Two-electron density-matrix bounds for chloramine (H₂NCl), (12e, 9o)

The model geometry is Cs, with these bond lengths in Å: N–Cl 1.75; each N–H 1.02. Angles: H1–N–H2 105°, H1–N–Cl 104°. H is the Coulomb Hamiltonian of 12 electrons in the 9 natural orbitals of a ¹A′ CASSCF/cc-pVDZ solution, with 7 inner orbitals (6 a′, 1 a″) kept full. This finite model is defined by its integrals in double precision, and its lower bounds say nothing about the continuum.

Orbitals (Cs labels; main atomic weights):
1 (a″): Cl 3p
2 (a′): Cl 3s
3 (a′): on N; N 2s 61%, N 2p 29%
4 (a′): σ(N–H); N 2p 58%, H 1s 32%
5 (a″): σ(N–H); N 2p 60%, H 1s 38%
6 (a′): σ(N–Cl); Cl 3p 52%, N 2p 45%
7 (a′): σ*(N–Cl); Cl 3p 43%, N 2p 42%
8 (a″): σ*(N–H); H 1s 58%, N 2p 35%
9 (a′): σ*(N–H); H 1s 52%, N 2p 19%, non-valence 13%

The determinant Φ with occupations |222222000⟩ lies at −515.0708 hartree. E is H's lowest singlet eigenvalue, in millihartree (mEh) from there, and −E will be called the correlation energy. How closely does each positivity condition bound E, and what does it forbid?

Energy bounds are rounded outwards (lower ones down, upper ones up). The gaps and percentages that follow come from the printed numbers, and are rounded down where marked ≥.

⟨H⟩ is linear in the one- and two-electron density matrices (the moments), so its minimum under conditions that every state obeys is a lower bound, here certified in interval arithmetic. The minimizing moments are called the optimum. With annihilators a, occupations n = a†a and their total N, ⟨B†B⟩ ≥ 0 for any linear combination B of monomials aa (D), a†a† (Q) or a†a (G). For aaa (T1) or a†aa (T2), the three-electron terms cancel in ⟨B†B + BB†⟩ ≥ 0. The moments are spin-invariant, and obey the sum rules ⟨X(N − 12)⟩ = ⟨XS_z⟩ = 0 for X = 1 or a†a. So the 12 electrons form 21 singlet and 45 triplet pairs, and the 6 holes 6 and 9. The 918 distinct moments fill blocks of these sizes.
operators | A′ | A″
D, Q, spin 0 | 27 | 18
D, Q, spin 1 | 18 | 18
G, spin 0 | 45 | 36
G, spin 1 | 45 | 36
T1, spin 1/2 | 124 | 116
T1, spin 3/2 | 38 | 46
T2, spin 1/2 | 378 | 351
T2, spin 3/2 | 162 | 162

H couples Φ by V = 169 mEh to a function with occupations |222220200⟩ that lies Δ = 1156 above it, so those two alone reach about Δ/2 − √(V² + Δ²/4) = −24. Full CI (1,292 ¹A′ functions) gives a state Ψ with the leading weights |222222000⟩ 0.956, |222220200⟩ 0.016, |222112011⟩ 0.0076, |222202020⟩ 0.0047, |222022002⟩ 0.0042, |222121101⟩ 0.0033 and occupations 2.000, 1.999, 1.997, 1.978, 1.976, 1.960, 0.044, 0.023, 0.023. Ψ proves E ≤ −85.245 and is numerically exact, so a lower bound's gap to that is its own slack. Among cheaper upper bounds, CISD (102 functions) gives −81.9, CISDT (394 functions) gives −82.4 and CISDTQ (879 functions) gives −85.188.

In the ladder, Pauli caps each spin orbital at one electron. An eigenvalue is the least value of a condition's mean square over B with coefficients of norm 1, and the last column has those below −10⁻⁵ of the next two conditions, at each optimum.
conditions | E ≥ | gap | gap over −E | seconds | eigenvalues
D | −13911 | 13825.755 | 16219% | 0.4 | Q −4.9, G −30
D+Pauli | −9497 | 9411.755 | 11041% | 0.4 | Q −1.0, G −10
DQ | −387 | 301.755 | 354% | 0.4 | G −0.83, T1 −0.17
DG | −108.7 | 23.455 | 28% | 0.5 | Q −0.050, T1 −0.040
DQG | −92.17 | 6.925 | 8.1% | 0.7 | T1 −0.0036, T2 −0.0053
DQG+T1 | −88.54 | 3.295 | 3.9% | 1.4 | T2 −0.0021
DQG+T2 | −85.473 | 0.228 | 0.27% | 11 | –
DQG+T1+T2 | −85.473 | 0.228 | 0.27% | 13 | –

D alone lets orbital 2 [Cl 3s] hold 5.74 electrons, and Pauli closes 32% of the D gap.

The D+Pauli optimum violates Q, for example on orbitals 1 [Cl 3p] and 2 [Cl 3s]. For B = a†₁↑a†₂↑, B†B = (1−n₁↑)(1−n₂↑) = 1 − n₁↑ − n₂↑ + n₁↑n₂↑ has the rounded mean 0.000 in Ψ, but −0.994 in that optimum. In all, Q closes 97% of the D+Pauli gap. Imposing this inequality alone gives E ≥ −8713, or 8.6% of the gain from Q. All of Q on these 2 orbitals gives E ≥ −7719, or 20% of that gain.

The DQ optimum violates G, for example on orbitals 4, 5 [σ(N–H)] and 8, 9 [σ*(N–H)]. Take B₁ = a†₈↑a₅↑, B₂ = a†₅↓a₈↓ and B₃ = a†₄↑a₉↑.
rounded mean of | Ψ | DQ
B₁†B₁ = n₅↑(1−n₈↑) = n₅↑ − n₅↑n₈↑ | 0.986 | 0.930
B₂†B₂ = (1−n₅↓)n₈↓ = n₈↓ − n₅↓n₈↓ | 0.010 | 0.068
B₃†B₃ = (1−n₄↑)n₉↑ = n₉↑ − n₄↑n₉↑ | 0.009 | 0.068
B₁†B₂ = a†₅↑a₈↑a†₅↓a₈↓ = a†₅↑a†₅↓a₈↓a₈↑ | −0.070 | −0.263
B₁†B₃ = a†₅↑a₈↑a†₄↑a₉↑ = −a†₄↑a†₅↑a₉↑a₈↑ | −0.020 | −0.251
B₂†B₃ = a†₈↓a₅↓a†₄↑a₉↑ = −a†₄↑a†₈↓a₉↑a₅↓ | 0.004 | 0.000
For B = B₁ + 2B₂ + 2B₃, the last column gives ⟨B†B⟩ = 0.930 + 4×0.068 + 4×0.068 − 4×0.263 − 4×0.251 + 8×0.000 = −0.582, against 0.734 in Ψ. In all, G closes 98% of the DQ gap. Imposing this 3×3 block alone gives E ≥ −367, or 6.8% of the gain from G. All of G on these 4 orbitals gives E ≥ −289, or 33% of that gain.

The DG optimum violates Q, for example on orbital 1 [Cl 3p]. For B = a†₁↑a†₁↓, B†B = (1−n₁↑)(1−n₁↓) = 1 − n₁↑ − n₁↓ + n₁↑n₁↓ has the rounded mean 0.000 in Ψ, but −0.009 in that optimum. In all, Q closes 70% of the DG gap. Imposing this inequality alone gives E ≥ −107.7, or 6.0% of the gain from Q.

The DQG optimum violates T1, for example on orbitals 5 [σ(N–H)] and 8, 9 [σ*(N–H)]. Take B₁ = a₉↓a₉↑a₈↑ and B₂ = a₈↑a₅↓a₅↑ (braces are anticommutators).
rounded mean of | Ψ | DQG
{B₁†, B₁} = n₈↑n₉↑n₉↓ + (1−n₈↑)(1−n₉↑)(1−n₉↓) = 1 − n₈↑ − n₉↑ − n₉↓ + n₈↑n₉↑ + n₈↑n₉↓ + n₉↑n₉↓ | 0.9751 | 0.9776
{B₂†, B₂} = n₅↑n₅↓n₈↑ + (1−n₅↑)(1−n₅↓)(1−n₈↑) | 0.0018 | 0.0006
{B₁†, B₂} = [n₈↑ + (1−n₈↑)]a†₉↑a†₉↓a₅↓a₅↑ = a†₉↑a†₉↓a₅↓a₅↑ | −0.0294 | −0.0373
In the last column the cross term's size exceeds the Cauchy–Schwarz limit √(0.9776×0.0006) = 0.0242. For B = B₁ + 18B₂, ⟨B†B + BB†⟩ = 0.9776 + 324×0.0006 − 36×0.0373 = −0.1708, against 0.4999 in Ψ. In all, T1 closes 52% of the DQG gap. Imposing this 2×2 block alone gives E ≥ −92.14, or 0.8% of the gain from T1. All of T1 on these 3 orbitals gives E ≥ −92.14, or 0.8% of that gain.

The DQG optimum violates T2, for example on orbitals 4 [σ(N–H)] and 8, 9 [σ*(N–H)]. Take B₁ = a†₉↓a₈↑a₄↑ and B₂ = a†₈↓a₉↑a₄↑.
rounded mean of | Ψ | DQG
{B₁†, B₁} = n₄↑n₈↑(1−n₉↓) + (1−n₄↑)(1−n₈↑)n₉↓ = n₉↓ + n₄↑n₈↑ − n₄↑n₉↓ − n₈↑n₉↓ | 0.0117 | 0.0119
{B₂†, B₂} = n₄↑(1−n₈↓)n₉↑ + (1−n₄↑)n₈↓(1−n₉↑) | 0.0018 | 0.0001
{B₁†, B₂} = −[n₄↑ + (1−n₄↑)]a†₈↑a†₈↓a₉↓a₉↑ = −a†₈↑a†₈↓a₉↓a₉↑ | −0.0036 | −0.0041
In the last column the cross term's size exceeds the Cauchy–Schwarz limit √(0.0119×0.0001) = 0.0011. For B = B₁ + 2B₂, ⟨B†B + BB†⟩ = 0.0119 + 4×0.0001 − 4×0.0041 = −0.0041, against 0.0045 in Ψ. In all, T2 closes 97% of the DQG gap. Imposing this 2×2 block alone gives E ≥ −92.12, or 0.7% of the gain from T2. All of T2 on these 3 orbitals gives E ≥ −92.10, or 1.0% of that gain.

The DQG+T1 optimum violates T2, for example on orbitals 6 [σ(N–Cl)], 7 [σ*(N–Cl)] and 8, 9 [σ*(N–H)]. Take B₁ = a†₉↓a₉↑a₇↑, B₂ = a†₈↓a₈↑a₇↑ and B₃ = a†₆↓a₇↑a₆↑.
rounded mean of | Ψ | DQG+T1
{B₁†, B₁} = n₇↑n₉↑(1−n₉↓) + (1−n₇↑)(1−n₉↑)n₉↓ = n₉↓ + n₇↑n₉↑ − n₇↑n₉↓ − n₉↑n₉↓ | 0.00493 | 0.00412
{B₂†, B₂} = n₇↑n₈↑(1−n₈↓) + (1−n₇↑)(1−n₈↑)n₈↓ | 0.00496 | 0.00378
{B₃†, B₃} = n₆↑(1−n₆↓)n₇↑ + (1−n₆↑)n₆↓(1−n₇↑) | 0.00072 | 0.00088
{B₁†, B₂} = [n₇↑ + (1−n₇↑)]a†₈↓a†₉↑a₉↓a₈↑ = a†₈↓a†₉↑a₉↓a₈↑ | −0.00314 | −0.00325
{B₁†, B₃} = −[n₇↑ + (1−n₇↑)]a†₆↓a†₉↑a₉↓a₆↑ = −a†₆↓a†₉↑a₉↓a₆↑ | −0.00046 | −0.00096
{B₂†, B₃} = −[n₇↑ + (1−n₇↑)]a†₆↓a†₈↑a₈↓a₆↑ = −a†₆↓a†₈↑a₈↓a₆↑ | −0.00051 | −0.00104
For B = B₁ + B₂ + B₃, the last column gives ⟨B†B + BB†⟩ = 0.00412 + 0.00378 + 0.00088 − 2×0.00325 − 2×0.00096 − 2×0.00104 = −0.00172, against 0.00239 in Ψ. In all, T2 closes 93% of the DQG+T1 gap. Imposing this 3×3 block alone gives E ≥ −88.46, or 2.6% of the gain from T2. All of T2 on these 4 orbitals gives E ≥ −88.41, or 4.2% of that gain.

The optima's moments, here and above, are uncertified. In this selection, n with no arrow counts both spins, and S is an orbital's spin.
rounded mean of | Ψ | DQG+T1+T2 | DQG+T1 | DQG | DQ
n₁ | 2.000 | 2.000 | 1.999 | 1.999 | 1.994
n₂ | 1.999 | 1.999 | 1.999 | 1.999 | 1.998
n₃ | 1.997 | 1.997 | 1.995 | 1.993 | 1.994
n₄ | 1.978 | 1.978 | 1.976 | 1.976 | 1.863
n₅ | 1.976 | 1.976 | 1.975 | 1.974 | 1.862
n₆ | 1.960 | 1.960 | 1.958 | 1.957 | 1.861
n₇ | 0.044 | 0.044 | 0.047 | 0.050 | 0.152
n₈ | 0.023 | 0.024 | 0.026 | 0.026 | 0.139
n₉ | 0.023 | 0.023 | 0.025 | 0.025 | 0.138
a†₇↑a†₇↓a₆↓a₆↑ | −0.126 | −0.126 | −0.129 | −0.133 | −0.250
a†₈↑a†₈↓a₅↓a₅↑ | −0.070 | −0.070 | −0.074 | −0.072 | −0.263
a†₉↑a†₉↓a₄↓a₄↑ | −0.066 | −0.067 | −0.069 | −0.071 | −0.246
S₅·S₈ | −0.005 | −0.005 | −0.005 | −0.005 | 0.000
S₄·S₉ | −0.005 | −0.005 | −0.005 | −0.005 | 0.000

So −85.473 ≤ E ≤ −85.245. CISD provably holds at least 81.9/92.17 ≥ 88.8% of the correlation energy by DQG, and 81.9/85.473 ≥ 95.8% by DQG+T1+T2.